Two electrons in a triple well, in one dimension

Two electrons (ħ = m = 1) move in the continuum on the whole line, in the potential v(x) = −4 exp(−(x + 3)²/0.5625) − 4 exp(−x²/0.5625) − 4 exp(−(x − 3)²/0.5625). They have the softened Coulomb repulsion w(r) = 1/√(r² + 0.25). E is the lowest singlet, and E′ the lowest triplet.

Bounds, including those on v, orbital energies and Onsager's cost, are rounded outwards (lower ones down, upper ones up). Tabulated gaps come from the printed numbers.

Cutting the line at ±7 with Neumann conditions can only lower E, and v ≥ −0.001 outside. With one or two electrons out there, their repulsion dropped and the rest bounded as below, the energy is at least −2.478 − 0.001 = −2.479 or −2 × 0.001 = −0.002. So a lower bound for |x| < 7 holds on the whole line, up to −2.479.

Inside the cuts, orbitals 1 to 3 have energies of at least −2.478, −2.450, −2.422. Dropping w gives E ≥ −2 × 2.478 = −4.956.

Onsager: w is positive definite, so the two electrons with countercharges 0.6, 0.5 and 0.6 at −3, 0 and 3 have energy ≥ 0, self-terms included. In place of their repulsion, v gains 0.6w(|x + 3|) + 0.5w(|x|) + 0.6w(|x − 3|), at a cost of ½(2 + 0.6² + 0.5² + 0.6²)w(0) + 0.6w(3) + 0.36w(6) ≤ 3.228. The new levels inside the cuts give E ≥ −2 × 1.263 − 3.228 = −5.754, worse than dropping w.

A preliminary trial state gives E ≤ −4.73. Bazley's inequality w ≥ P[P(w + c)⁻¹P]⁻¹P − c holds for any projection P and shift c > 0. If P keeps the orbital products with energy under the cutoff −4.73 + c, all others stay at or above −4.73, and a finite matrix gives the bound. For the orbitals (1,1) alone, ⟨w⟩ ≈ 0.744 would become 1/0.3805 − 2 ≈ 0.628 at c = 2. The cutoff −2.73 keeps nine singlets and gives −4.736. The final trial state's main configurations in the first eight orbitals have these uncertified weights.
orbitals | energy | in that matrix's lowest state | in the final trial state
(2,2) | −2 × 2.450 = −4.900 | 0.4845 | 0.4845
(1,3) | −2.478 − 2.422 = −4.900 | 0.2441 | 0.2442
(1,1) | −2 × 2.478 = −4.956 | 0.2109 | 0.2107
(3,3) | −2 × 2.422 = −4.844 | 0.0604 | 0.0605
all others | – | 0.0001 | 0.0001

Rayleigh–Ritz with walls at ±7 gives upper bounds, and gaps are relative to w's effect, 0.221.
c | cutoff | Neumann states | lower | upper | gap | time
2 | −2.73 | 9 | −4.73506 | −4.73487 | 0.086% | 60 ms
5 | 0.27 | 47 | −4.7350380 | −4.7350347 | 0.0015% | 70 ms
10 | 5.27 | 131 | −4.7350380 | −4.7350352 | 0.0013% | 60 ms
Neumann cuts at ±4 give −5.051 inside and −3.287 outside, and walls there give −4.441. Neumann cuts at ±5 give −4.740 inside and −2.483 outside, and walls there give −4.730. Altogether −4.7350380 ≤ E ≤ −4.7350352. Even without w, the enclosures of the orbital energies would leave a gap of 1.7×10⁻⁶.

The same method encloses the other state.
state | bound without w (inside the cuts) | main orbitals and weight | lower | upper | minus E
lowest triplet | −4.928 | (1,2), 65% | −4.7350133 | −4.7350106 | [0.0000219, 0.0000274]

Other repulsions give:
w | E | E′ − E (≥ 0 by Lieb–Mattis)
0.1/√(r² + 0.25) | [−4.90823, −4.90822] | [0.00579, 0.00581]
0.25/√(r² + 0.25) | [−4.87148, −4.87147] | [0.00124, 0.00126]
0.5/√(r² + 0.25) | [−4.82300, −4.82299] | [0.00021, 0.00024]
1.5/√(r² + 0.25) | [−4.64971, −4.64970] | [0, 0.00001]